Partition function of an Ising spin glass on the Pappus graph

Spins σ = ±1 on sites a to r have H = −ΣJσσ′ over 27 bonds.
J = 1: ab, af, bc, bi, cn, gh, gl, hi, ho, ij, no, qr
J = −1: ar, cd, de, dk, ef, ep, fg, jk, jq, kl, lm, mn, mr, op, pq
Bound ln Z at kT = 2.

Bounds are rounded outwards (lower ones down, upper ones up), and the gaps between them come from the printed numbers.

As a trial state, keep only the tree ab, ar, bi, cd, de, ef, ep, gh, gl, ho, jk, jq, mn, no, op, pq, qr. Correlations multiply along it, with t = tanh(1/2) = 0.4621, so the other bonds' J⟨σσ⟩ are: af via rqpe, t⁵; bc via arqped, −t⁷; cn via depo, t⁵; dk via epqj, t⁵; fg via epoh, t⁵; hi via opqrab, −t⁷; ij via barq, t⁵; kl via jqpohg, −t⁷; lm via ghon, t⁵; mr via nopq, t⁵. Gibbs–Bogoliubov adds (7t⁵ − 3t⁷)/T to 18 ln 2 + 17 ln cosh(1/2), so ln Z ≥ 14.585. Retuning the tree's correlations gives 14.606, with ep moving most, to −0.56.

If a random tree contains each bond with probability ρ, then H is the mean of tree models with couplings J/ρ, and convexity bounds ln Z from above. With the two trees
ar, bi, cd, dk, ef, ep, fg, gh, gl, ij, jq, kl, mn, mr, op, pq, qr
ab, af, bc, cn, de, ef, ep, gh, hi, ho, ij, jk, lm, mn, mr, no, pq
equally likely, ln Z ≤ 18 ln 2 + 10 ln cosh(1) + 7 ln cosh(1/2) ≤ 17.656. Over all 1,259,712 spanning trees, ρ is the effective resistance: 17/27 on every bond. That gives 17.354.

Any n sites can hold Σρ ≤ n − 1, and within that limit the best ρ evens out |J|/ρ. The densest part is the whole graph, with Σ|J| = 27 for 17 tree bonds. So ln Z ≤ 18 ln 2 + 17 ln cosh(27/34) ≤ 17.354, whatever the signs.

Splitting Z by the relative signs of some spins merges them into one, which feels the sum of their fields. Each line bounds one branch's ln Z with its own best ρ, after any constant ΣJσσ′/T among the merged spins.
a = c: field 2b − d + f + n − r; 17 ln 2 + ln cosh(1) + 15 ln cosh(5/6) ≤ 16.916
a = −c: field d + f − n − r; 17 ln 2 + 15 ln cosh(4/5) + ln cosh(1/2) ≤ 16.265
a = c = e: field 2b − 2d + n − p − r; 16 ln 2 + 2 ln cosh(1) + 12 ln cosh(5/6) + ln cosh(1/2) ≤ 15.837
a = c = −e: field 2b + 2f + n + p − r; 16 ln 2 + 2 ln cosh(1) + 12 ln cosh(5/6) + ln cosh(1/2) ≤ 15.837
a = −c = e: field −n − p − r; 16 ln 2 + 12 ln cosh(3/4) + 3 ln cosh(1/2) ≤ 14.550
a = −c = −e: field 2d + 2f − n + p − r; 16 ln 2 + 2 ln cosh(1) + 12 ln cosh(5/6) + ln cosh(1/2) ≤ 15.837
a = c = e = m: field 2b − 2d − l − p − 2r; 15 ln 2 + 3 ln cosh(1) + 9 ln cosh(5/6) + 2 ln cosh(1/2) ≤ 14.758
a = c = e = −m: field 2b − 2d + l + 2n − p; 15 ln 2 + 3 ln cosh(1) + 9 ln cosh(5/6) + 2 ln cosh(1/2) ≤ 14.758
a = c = −e = m: field 2b + 2f − l + p − 2r; 15 ln 2 + 3 ln cosh(1) + 9 ln cosh(5/6) + 2 ln cosh(1/2) ≤ 14.758
a = c = −e = −m: field 2b + 2f + l + 2n + p; 15 ln 2 + 3 ln cosh(1) + 9 ln cosh(5/6) + 2 ln cosh(1/2) ≤ 14.758
a = −c = e = m: field −l − 2n − p − 2r; 15 ln 2 + 2 ln cosh(1) + 3 ln cosh(5/6) + 6 ln cosh(3/4) + 3 ln cosh(1/2) ≤ 14.115
a = −c = e = −m: field l − p; 15 ln 2 + 9 ln cosh(2/3) + 5 ln cosh(1/2) ≤ 12.866
a = −c = −e = m: field 2d + 2f − l − 2n + p − 2r; 15 ln 2 + 4 ln cosh(1) + 9 ln cosh(8/9) + ln cosh(1/2) ≤ 15.420
a = −c = −e = −m: field 2d + 2f + l + p; 15 ln 2 + 2 ln cosh(1) + 3 ln cosh(5/6) + 6 ln cosh(3/4) + 3 ln cosh(1/2) ≤ 14.115
The table sums Z over these branches and those of further splits, giving each its own retuned tree for the lower bound. The spins are picked greedily for the upper bound, in an untimed search. Gaps are relative to ln Z − 18 ln 2, which by enumeration is 3.244.
spins merged | ln Z ≥ | ln Z ≤ | gap | time
ac | 14.722 | 17.336 | 81% | 0.2 s
ace | 14.988 | 17.024 | 63% | 0.4 s
acem | 15.221 | 16.724 | 46% | 0.6 s
acemk | 15.378 | 16.567 | 37% | 1 s
acemkq | 15.533 | 16.193 | 20% | 2 s
acemkqo | 15.590 | 16.172 | 18% | 3 s
acemkqoi | 15.681 | 15.898 | 6.7% | 3 s

Of 18 rings of 6 bonds, abcdef, abcnmr, abihgf, bcdkji, cdklmn, defglk, hijqpo and jklmrq are frustrated. Enumeration gives the levels −21 (×6), −19 (×38), −17 (×164), −15 (×596), … and ln Z = 15.721. Bethe's choice ρ = 1 gives 15.720. At other temperatures, without branching, ln Z is bounded as follows.
T | tree ≥ | exact | reweighted ≤
8 | 12.60 | 12.69 | 12.81
4 | 13.00 | 13.31 | 13.79
1 | 22.96 | 23.80 | 28.39
1/2 | 43.45 | 43.91 | 54.73